Two-sided bounds on the ionization energies of bromoethane

Bromoethane, C₂H₅Br, has the SMILES CCBr, whose order numbers its heavy atoms. The conformer taken has these (x, y, z) in Å and their images under x → −x: C1 (0, 0.48, −0.65), C2 (0, −0.57, 0.44), Br3 (0, 0.25, 2.21), H on C1 (−0.89, 1.13, −0.59), H on C1 (0, 0, −1.64), H on C2 (−0.89, −1.21, 0.40). Ĥ is the Coulomb Hamiltonian of 8 electrons (44 more are frozen) in 8 orbitals: 6a″² 18a′² 19a′² 7a″² of Hartree–Fock (RHF) in cc-pVDZ, and the span of their 4 most occupied MP2 natural virtuals. Its rounded integrals define a finite-basis problem, not the continuum one. Energies are in eV, with totals counted from E(RHF) = −2651.040 Eh. The Fock levels are 6a″ −14.16 (51% on H), 18a′ −12.88 (50% on Br3), 19a′ −10.75 (93% on Br3), 7a″ −10.72 (93% on Br3), 20a′ 8.29, 8a″ 18.89, 21a′ 21.24 and 9a″ 21.30. Percentages are uncertified weights of orbitals on atoms (all H together) and, below, of vectors in excitations i → a of the RHF determinant (only the largest are listed).

ψ is the lowest of 900 ¹A′ states (in Cs). Bound the vertical ionization energies I₁ ≤ I₂ ≤ …, counted within each symmetry, to ²A″ and ²A′ states of C₂H₅Br⁺ in the same orbitals, with trial spaces of up to n + 1 holes and n particles (1h, 2h1p, …) and sharp floors under higher levels. Bounds are rounded outwards. Widths are taken from the printed bounds; other table entries, intermediate steps and diagnostics use unrounded values.

As exceptions, the intervals for I + ε and comparisons between bounds come from the printed numbers. In the tables, the Ritz value θ₁ is an upper bound, and so is rounded up.

A converged Temple bound fixes ψ's energy at −1.2939. Counted from there, Ritz values θ_j are upper bounds on I_j. Let W be the Gram matrix of their residuals, with W₁₁ = σ₁². Let β_m be level m + 1, rounded down after an untimed diagonalization and proved by a Cholesky factorization, so that I_(m+1) ≥ β_m. If θ_m < β_m, the eigenvalues of the m×m matrix θ_j δ_jk − W_jk/√((β_m − θ_j)(β_m − θ_k)) are lower bounds on I₁ to I_m (Lehmann; Temple for m = 1).

²A″ has 1176 states, beginning with 97% 7a″ hole, 96% 6a″ hole, 86% 19a′ 7a″ → 20a′ and 90% 19a′ 7a″ → 20a′, and β₁ = 13.96, β₂ = 21.43 and β₃ = 21.67. The bare 7a″ hole has θ = 10.724 + 1.294, and 11% of its variance is from 2h1p terms; its largest part is 18% 19a′ 7a″² → 21a′ 9a″. At 3h2p, θ₁ = 10.977, θ₂ = 14.008, W₁₁ = 0.9798, W₂₂ = 3.057 and |W₁₂| = 0.4099. Temple gives I₁ ≥ 10.977 − 0.9798/(13.96 − 10.977) ≈ 10.64. For m = 2 the diagonal is 10.977 − 0.9798/10.453 = 10.88 and 14.008 − 3.057/7.422 = 13.60, and the coupling 0.4099/√(10.453×7.422) = 0.0465, so I₁ ≥ 10.88 and I₂ ≥ 13.59.
space | size | ms | θ₁ | σ₁ | I₁ ≥ (m = 1) | I₁ ≥ (m = 2) | I₁ ≥ (m = 3) | I₂ without β₁
1h | 2 | 2 | 12.02 | 6.26 | −8.15 | 4.22 | – | [7.98, 15.46]
2h1p | 34 | 2 | 11.78 | 5.89 | −4.07 | 6.03 | – | [8.29, 15.15]
3h2p | 206 | 4 | 10.978 | 0.990 | 10.648 | 10.882 | – | [13.59, 14.01]
4h3p | 588 | 21 | 10.970 | 0.739 | 10.787 | 10.917 | 10.918 | [13.79, 13.99]
5h4p | 970 | 89 | 10.9635 | 0.0495 | 10.9626 | 10.9632 | 10.9632 | [13.9640, 13.9685]
At 4h3p, m = 3 is 3.5 times as tight as Temple.

²A′ has 1176 states, beginning with 97% 19a′ hole, 98% 18a′ hole, 58% 7a″² → 20a′ and 45% 19a′² → 20a′, and β₁ = 13.16, β₂ = 21.53 and β₃ = 22.29. The bare 19a′ hole has θ = 10.748 + 1.294, and 7.9% of its variance is from 2h1p terms; its largest part is 16% 18a′ 19a′ 7a″ → 20a′ 8a″. At 3h2p, Temple gives I₁ ≥ 10.899 − 1.097²/(13.16 − 10.899) ≈ 10.36.
space | size | ms | θ₁ | σ₁ | I₁ ≥ (m = 1) | I₁ ≥ (m = 2) | I₁ ≥ (m = 3) | I₂ without β₁
1h | 2 | 2 | 12.05 | 6.75 | −28.67 | 7.23 | – | [7.65, 14.18]
2h1p | 34 | 2 | 11.84 | 6.48 | −19.79 | 7.49 | −90.31 | [7.81, 14.15]
3h2p | 206 | 4 | 10.90 | 1.10 | 10.36 | 10.78 | −4.88 | [13.06, 13.18]
4h3p | 588 | 21 | 10.892 | 0.855 | 10.569 | 10.822 | 10.827 | [13.087, 13.176]
5h4p | 970 | 88 | 10.8823 | 0.0248 | 10.8819 | 10.8821 | 10.8821 | [13.1663, 13.1665]
At 1h, m = 2 is 8.4 times as tight as Temple. At 3h2p, m = 3 is 29 times looser than Temple.

The best bounds, including those from β, compare with Koopmans' theorem (ε is the Fock level, as rounded) as follows, for the distinct tabulated levels enclosed to within 2 eV:
state | largest part | I | width/I | Koopmans' −ε | I + ε
1 ²A′ | 97% 19a′ hole | [10.8821, 10.8823] | 0.0018% | 10.75 | [0.1321, 0.1323]
1 ²A″ | 97% 7a″ hole | [10.9632, 10.9635] | 0.0027% | 10.72 | [0.2432, 0.2435]
2 ²A′ | 98% 18a′ hole | [13.1663, 13.1665] | 0.0015% | 12.88 | [0.2863, 0.2865]
2 ²A″ | 96% 6a″ hole | [13.9640, 13.9685] | 0.032% | 14.16 | [−0.1960, −0.1915]

So 1 ²A′ lies at least 0.0809 eV below 1 ²A″, against Koopmans' order.